Entropy of a four-state model with anisotropic exclusions on the square lattice

Each site of the infinite square lattice is in one of the states a, b, c, d. Neighbours along x may not form the pairs ad, bc, cd or dd, and neighbours along y may not form the pairs ac, cc or dd, in either order. All allowed configurations have weight 1. Bound κ = lim Z^(1/N), where Z sums these weights on a rectangle of N sites with free boundaries. The entropy per site is ln κ.

Bounds are rounded outwards (lower ones down, upper ones up), and the gaps between them come from the printed numbers.

Let λₙ and μₙ be the growth factors of Z per row on an open strip and on a cylinder, with rows of n sites along y. Building Z column by column instead uses a matrix S that is symmetric, because the weights are mirror symmetric. Rayleigh's principle for S, with half of a strip as trial vector, gives κ^(n−m) ≥ λₙ/λₘ for odd m < n, and tr Sⁿ gives κⁿ ≤ μₙ for even n (Calkin–Wilf).

Each growth factor is the top eigenvalue of a transfer matrix T. Rows equivalent under spatial symmetry form one class. Entry (i, j) sums the weights of all rows of class j that can follow one of class i. Rows that are forbidden, or that nothing can follow, are left out.

Strip of 1, on a, b, c, d: T = [1 1 1 0; 1 1 0 1; 1 0 1 0; 0 1 0 0] has the characteristic factor x³ − 3x² + 3, so λ₁ ≈ 2.5321.
Strip of 2, on aa, ab, ad, bb, bc, bd, cd: T = [1 2 0 1 2 0 0; 1 2 1 1 1 1 1; 0 1 0 1 1 0 0; 1 2 2 1 0 2 0; 1 1 1 0 1 0 1; 0 1 0 1 0 1 0; 0 1 0 0 1 0 0] maps (6, 7, 3, 7, 4, 3, 2) to (35, 39, 18, 39, 22, 17, 11), so 22/4 ≤ λ₂ ≤ 18/3. Numerically, λ₂ ≈ 5.6362. Closing it changes nothing, so μ₂ = λ₂.
Cylinder of 3, on aaa, aab, aad, abb, abd, bbb, bbc, bbd, bcd: T = [1 3 0 3 0 1 3 0 0; 1 3 1 3 2 1 2 1 2; 0 1 0 2 0 1 2 0 0; 1 3 2 3 4 1 1 2 2; 0 1 0 2 1 1 1 1 1; 1 3 3 3 6 1 0 3 0; 1 2 2 1 2 0 1 0 2; 0 1 0 2 2 1 0 2 0; 0 1 0 1 1 0 1 0 1] maps (40, 48, 22, 54, 25, 57, 28, 26, 14) to (487, 585, 269, 655, 306, 697, 340, 315, 169), so 169/14 ≤ μ₃ ≤ 306/25. Numerically, μ₃ ≈ 12.171.

Each eigenvalue lies between a Rayleigh quotient and the largest ratio (Tv)ᵢ/vᵢ of a positive vector (Collatz–Wielandt), and what follows uses those enclosures unrounded, or the exact values. The table takes the best m, and gives the least gap so far in ln κ over the entropy, Δ ≈ 0.835 per site. The time at n = 5 includes finding μ₅.
n | m | κ ≥ | κ ≤ | gap/Δ | time
2 | 1 | 2.2259 | 2.3741 | 7.7% | <0.01 s
3 | 1 | 2.2747 | – | 5.1% | <0.01 s
4 | 3 | 2.2979 | 2.3075 | 0.50% | <0.01 s
5 | 3 | 2.3031 | – | 0.23% | 0.01 s
6 | 5 | 2.30493 | 2.30593 | 0.052% | 0.04 s
7 | 5 | 2.30554 | – | 0.020% | 0.06 s
8 | 7 | 2.305734 | 2.305848 | 0.0059% | 2 s
9 | 7 | 2.305806 | – | 0.0022% | 2 s

Parity matters here: λ₃/λ₂ = 2.325 exceeds κ and μ₃^(1/3) = 2.3002 is below κ. Strips and cylinders with rows along x give 2.3048 ≤ κ ≤ 2.3089 up to n = 6.

Altogether 2.305806 ≤ κ ≤ 2.305848, so 0.835430 ≤ ln κ ≤ 0.835449. With activities exp(∓0.01) for state a, μ₈ gives κ ≤ 2.297541 and κ ≤ 2.314245. By convexity, with κ ≥ 2.305806, its share ρ of the sites obeys 0.3590 ≤ ρ ≤ 0.3654.